A ring of 13 squares around 1/10 of a flux quantum

A B C D
E ○ ○ F
G H I J
K L M ·

A flux f = 1/10 threads the hole ○, and the lettered unit squares are field-free, with Neumann walls. Bound the lowest eigenvalue λ₁ of the continuum magnetic Laplacian.

Bounds, including those on the difference between two levels, are rounded outwards (lower ones down, upper ones up). Gaps and that difference come from the printed bounds.

For an upper bound, let ψ have constant modulus, and let its phase change only across the strips from the hole to the outside: B, C, E and F of length 1; HL and IM of length 2. They add like resistors, to Σ1/length = 5, so λ₁ ≤ (π/5)²/(13×5) ≤ 0.00608.

From below, split ψ into its means on the squares and a remainder, which costs at least π². That gives 1/λ₁ ≤ 1/a + 1/π², where a is the lowest level of the squares' graph Laplacian, with the phase π/5 on GH and KL. Less 0.00324, that matrix has these Gaussian pivots:

square | neighbours | diagonal | pivot
A | B E | 1.99676 | 1.997
B | A C | 1.99676 | 1.496
C | B D | 1.99676 | 1.328
D | C F | 1.99676 | 1.244
E | A G | 1.99676 | 1.193
F | D J | 1.99676 | 1.158
G | E H K | 2.99676 | 2.134
H | G I L | 2.99676 | 2.528
I | H J M | 2.99676 | 2.601
J | F I | 1.99676 | 0.720
K | G L | 1.99676 | 1.398
L | H K M | 2.99676 | 1.381
M | I L | 1.99676 | 6.2×10⁻⁵

All 13 are positive, so a > 0.00324 and λ₁ ≥ 0.00323. On Crouzeix–Raviart triangles of diameter h:

h | edges | Liu's bound | linear Ritz | gap/Ritz | time
1 | 89 | 0.00361 | 0.00451 | 20% | 10 ms
1/2 | 334 | 0.00382 | 0.00419 | 8.8% | 20 ms
1/4 | 1292 | 0.00392 | 0.00407 | 3.7% | 40 ms
1/8 | 5080 | 0.003965 | 0.004023 | 1.4% | 0.2 s

Given Liu's bound on a higher level, Lehmann–Goerisch with quartic elements encloses two.

f | graph bound | given | λ₁ | λ₂ | strips' bound
1/10 | 0.00323 | λ₃ ≥ 0.523 | 0.003993 to 0.003994 | 0.3134 to 0.3135 | π²/1625 ≤ 0.00608
1/5 | 0.0127 | λ₃ ≥ 0.589 | 0.01583 to 0.01584 | 0.2608 to 0.2610 | 4π²/1625 ≤ 0.0243
3/10 | 0.0282 | λ₃ ≥ 0.664 | 0.03490 to 0.03491 | 0.2079 to 0.2080 | 9π²/1625 ≤ 0.0547
2/5 | 0.0475 | λ₃ ≥ 0.732 | 0.05886 to 0.05887 | 0.1625 to 0.1626 | 16π²/1625 ≤ 0.0972
9/20 | 0.0563 | λ₃ ≥ 0.756 | 0.06974 to 0.06975 | 0.1462 to 0.1463 | 81π²/6500 ≤ 0.123
1/2 | 0.0603 | λ₃ ≥ 0.764 | 0.07463 to 0.07465 | 0.1394 to 0.1395 | π²/65 ≤ 0.152

At f = 1/2 they avoid crossing by 0.0647 to 0.0649, and the lower quartic state has these probabilities, in percent and uncertified:

 3.5  1.0  0.2  1.6
 6.9    ○    ○  4.5
11.3 12.2 11.1  8.3
13.3 13.3 12.8    ·